Contact wells on a line

(a) A particle on the line has H = −d²/dx² − Σgᵢδ(x − xᵢ) (ħ²/2m = 1), with g = (1, 3, 3/2, 3/2) at the points 0, 1, 2, 4. Enclose the lowest energy E₀.
(b) As in (a), with g = (1, 3, 2, 3/2).

Bounds are rounded outwards (lower ones down, upper ones up). Gaps and percentages come from the rounded numbers as printed.

(a) At fixed values v on the wells, the least ∫(ψ′² + κ²ψ²) is κv·Mv. A stretch of length L adds coth κL to M's diagonal at both ends and −1/sinh κL between them, and a half-line adds 1. So E₀ ≥ −κ² exactly when κM − diag g ≥ 0, and as no off-diagonal entry is positive it is enough that κ(Mv)ᵢ ≥ gᵢvᵢ for one positive v. Rational e^κ makes M rational.

κ = ln 8 gives (coth, 1/sinh) = (65/63, 16/63) for L = 1 and (4097/4095, 128/4095) for L = 2. With v = (1, 1, 1, 1),
  (16/9) ln 8 ≥ 1, as (Mv)₁ = 128/63 − 16/63 = 16/9
  (14/9) ln 8 ≥ 3, as (Mv)₂ = −16/63 + 130/63 − 16/63 = 14/9
  (1022/585) ln 8 ≥ 3/2, as (Mv)₃ = −16/63 + 2774/1365 − 128/4095 = 1022/585
  (128/65) ln 8 ≥ 3/2, as (Mv)₄ = −128/4095 + 8192/4095 = 128/65
so E₀ ≥ −ln²8 > −4.325.

κ = ln 5 gives (coth, 1/sinh) = (13/12, 5/12) for L = 1 and (313/312, 25/312) for L = 2. With v = (3, 10, 4, 1),
  (25/12) ln 5 ≥ 3, as (Mv)₁ = 25/4 − 25/6 = 25/12
  (75/4) ln 5 ≥ 30, as (Mv)₂ = −5/4 + 65/3 − 5/3 = 75/4
  (1279/312) ln 5 ≥ 6, as (Mv)₃ = −25/6 + 217/26 − 25/312 = 1279/312
  (175/104) ln 5 ≥ 3/2, as (Mv)₄ = −25/78 + 625/312 = 175/104
so E₀ ≥ −ln²5 > −2.591.

κ = ln(9/2) gives (coth, 1/sinh) = (85/77, 36/77) for L = 1 and (6577/6545, 648/6545) for L = 2. Then v = (1, 2, 1, 0) has Mv = (90/77, 268/77, 7682/6545, −648/6545), and κv·Mv = (90/77 + 536/77 + 7682/6545) ln(9/2) < 1 + 12 + 3/2 = Σgv². So E₀ ≤ −ln²(9/2) < −2.262.

So −2.591 ≤ E₀ ≤ −2.262, a gap of 13% of |E₀|. Numerically (uncertified) E₀ ≈ −2.5203. On the same scale the lower bounds −4.325 and −2.591 miss it by 72% and 2.8%, and the upper by 10%.

(b) κ = ln 8 gives (coth, 1/sinh) = (65/63, 16/63) for L = 1 and (4097/4095, 128/4095) for L = 2. With v = (1, 1, 1, 1),
  (16/9) ln 8 ≥ 1, as (Mv)₁ = 128/63 − 16/63 = 16/9
  (14/9) ln 8 ≥ 3, as (Mv)₂ = −16/63 + 130/63 − 16/63 = 14/9
  (1022/585) ln 8 ≥ 2, as (Mv)₃ = −16/63 + 2774/1365 − 128/4095 = 1022/585
  (128/65) ln 8 ≥ 3/2, as (Mv)₄ = −128/4095 + 8192/4095 = 128/65
so E₀ ≥ −ln²8 > −4.33.

κ = ln(11/2) gives (coth, 1/sinh) = (125/117, 44/117) for L = 1 and (14657/14625, 968/14625) for L = 2. With v = (1, 2, 1, 1),
  (154/117) ln(11/2) ≥ 1, as (Mv)₁ = 242/117 − 88/117 = 154/117
  (412/117) ln(11/2) ≥ 6, as (Mv)₂ = −44/117 + 500/117 − 44/117 = 412/117
  (18314/14625) ln(11/2) ≥ 2, as (Mv)₃ = −88/117 + 10094/4875 − 968/14625 = 18314/14625
  (242/125) ln(11/2) ≥ 3/2, as (Mv)₄ = −968/14625 + 29282/14625 = 242/125
so E₀ ≥ −ln²(11/2) > −2.91.

κ = ln 5 gives (coth, 1/sinh) = (13/12, 5/12) for L = 1 and (313/312, 25/312) for L = 2. Then v = (1, 4, 2, 0) has Mv = (5/12, 89/12, 391/156, −25/156), and κv·Mv = (5/12 + 89/3 + 391/78) ln 5 < 1 + 48 + 8 = Σgv². So E₀ ≤ −ln²5 < −2.59.

So −2.91 ≤ E₀ ≤ −2.59, a gap of 12% of |E₀|. Numerically (uncertified) E₀ ≈ −2.636. On the same scale the lower bounds −4.33 and −2.91 miss it by 64% and 10%, and the upper by 1.7%.